Classical Heisenberg spins on the honeycomb lattice, with J₁, J₂ and J₃

The infinite honeycomb lattice consists of the integer points (x, y) with x − y not divisible by 3, with metric R² = x² + xy + y². Each site has a classical unit vector S in three dimensions, and H = Σ J Sᵢ·Sⱼ, counting each pair once, with couplings labelled by symmetry class.

class | R² | example | pairs per site
1 | 1 | (1,0) to (0,1) | 3/2
2 | 3 | (2,0) to (0,1) | 3
3 | 4 | (−1,0) to (1,0) | 3/2

Bound the ground-state energy per site, E₀, for (J₁, J₂, J₃) = (−12, −3, 8), (10, 6, 5), (4, 1, −1) and (10, 5, 1).

Decimal bounds are rounded outwards (lower ones down, upper ones up). The field that saturates the spins is rounded up, and gaps come from the printed bounds.

The Luttinger–Tisza method relaxes |S| = 1 on every site to ⟨|S|²⟩ = 1 on average. The energy is then a quadratic form in Fourier modes, so E₀ ≥ min λ(k), where λ is the lowest eigenvalue of Λ = ½ Σ J e^(ik·r), summed over the separations r from one sublattice to another. Here k·r = ux + vy, and the sublattices are those of (0,1) and (1,0). The nonzero upper entries are
Λ₁₁ = Λ₂₂ = J₂(cos(2u−v) + cos(u+v) + cos(u−2v))
Λ₁₂ = (1/2)J₁(e^(i(u−v)) + e^(iv) + e^(−iu)) + (1/2)J₃(e^(2iu) + e^(−2iv) + e^(i(−2u+2v)))

Symmetric points of the zone, with some exact eigenvalues, are:
k₁ = (0°, 0°): (6J₂ − 3J₁ − 3J₃)/2, (3J₁ + 6J₂ + 3J₃)/2
k₂ = (120°, 0°): −3J₂/2 (×2)
k₃ = (120°, 60°): (J₁ − 2J₂ − 3J₃)/2, (3J₃ − J₁ − 2J₂)/2

For (−12, −3, 8), in terms of each class's mean C = ⟨Sᵢ·Sⱼ⟩, the energy per site is E = −18C₁ − 9C₂ + 12C₃ ≥ −39. A squared sum of the spins a, b, c, … of a cluster is never negative, and averaging it over the cluster's symmetry images constrains these means. Brackets give the classes of its pairs. Elaborate squares can do better than simple ones, but are listed only where they match the best bound from λ.
On the rectangle a (0,−1), b (−1,0), c (1,0), d (0,1) [ab, cd in class 1; ac, bd in 2; ad, bc in 3], ⟨|b + c − a − d|²⟩ = 4 − 4C₁ − 4C₂ + 4C₃, so L₁ = 1 − C₁ − C₂ + C₃ ≥ 0.
On the centred triangle a (1,−1), b (1,0), c (2,0), d (0,1) [ab, bc, bd in 1; ac, ad, cd in 2], L₂ = ⟨|a − 2b + c + d|²⟩ = 7 − 12C₁ + 6C₂ ≥ 0. So E + 31/2 = 12L₁ + (1/2)L₂ ≥ 0.
In floating point, λ = −15, 9/2, −15 at the symmetric points. The least found is −15.1771, at k = (49.7°, 24.9°). A grid of N steps along each reciprocal period misses at most B(2π/N)²/8, where B sums bounds on Λ's second derivatives in those phases. With B = 124/3, the grids N = 8, 64, 8192 (refined only where needed, in interval arithmetic) have the least λ = −15.1655, −15.1770, −15.1771, and so prove E₀ ≥ −18.4, −15.227, −15.1772, in 0.2 s.
Coplanar spins at azimuth k·r + φ on the site at r (one φ for each sublattice), with k = (49.7°, 24.9°), φ = (0°, −14.4°), all at polar angle 90° (as whenever none is given), have C = (0.80121, 0.51093, 0.32025) and E ≤ −15.1771. So −15.1772 ≤ E₀ ≤ −15.1771. Relative to the size of the upper bound, the gaps were 157% (bonds), 2.1% (squares) and 0.00066% (Luttinger–Tisza, all from the grid and rounding). The lower bound used only ⟨|S|²⟩ = 1, so it holds for every mode. The uniform mode has eigenvalue −15, so at magnetization M, E ≥ −15.1772 + 0.1772M², and a field h ≥ 0.36, which adds −hM, saturates the spins.

For (10, 6, 5), E = 15C₁ + 18C₂ + (15/2)C₃ ≥ −81/2.
On (2,0), (0,1), (1,2) [all pairs in class 2], ⟨|a + b + c|²⟩ = 3 + 6C₂, so L₃ = 1 + 2C₂ ≥ 0.
On the regular hexagon a (1,0), b (2,0), c (0,1), d (2,1), e (0,2), f (1,2) [ab, ac, bd, ce, df, ef in 1; ad, ae, bc, bf, cf, de in 2; af, be, cd in 3], ⟨|a + b + c + d + e + f|²⟩ = 6 + 12C₁ + 12C₂ + 6C₃, so L₄ = 1 + 2C₁ + 2C₂ + C₃ ≥ 0. So E + 9 = (3/2)L₃ + (15/2)L₄ ≥ 0.
Here λ = −9/2, −9, −17/2 at the symmetric points. The least found is −9, at k₂.
Coplanar spins with k = (120°, 0°), φ = (0°, 0°) have C = (0, −1/2, 0) and E = −9. So E₀ = −9. The gaps were 350% (bonds) and 0 (squares).

For (4, 1, −1), E = 6C₁ + 3C₂ − (3/2)C₃ ≥ −21/2.
On the sites of L₁, ⟨|a + b − c − d|²⟩ = 4 + 4C₁ − 4C₂ − 4C₃, so L₅ = 1 + C₁ − C₂ − C₃ ≥ 0.
On the sites of L₂, ⟨|a + b + c + d|²⟩ = 4 + 6C₁ + 6C₂, so L₆ = 2 + 3C₁ + 3C₂ ≥ 0. So E + 9/2 = (3/2)L₅ + (3/2)L₆ ≥ 0.
Here λ = −3/2, −3/2, −9/2 at the symmetric points. The least found is −9/2, at k₃.
Collinear spins with k = (180°, 0°), φ = (0°, 0°) have C = (−1/3, −1/3, 1) and E = −9/2. So E₀ = −9/2. The gaps were 133% (bonds) and 0 (squares).

For (10, 5, 1), E = 15C₁ + 15C₂ + (3/2)C₃ ≥ −63/2. Better, E + 19/2 = (3/2)L₄ + 4L₆ ≥ 0.
Here λ = −3/2, −15/2, −17/2 at the symmetric points. The least found is −19/2, at k = (90°, 0°).
Coplanar spins with k = (90°, 0°), φ = (0°, 180°) have C = (−1/3, −1/3, 1/3) and E = −19/2. So E₀ = −19/2. The gaps were 232% (bonds) and 0 (squares).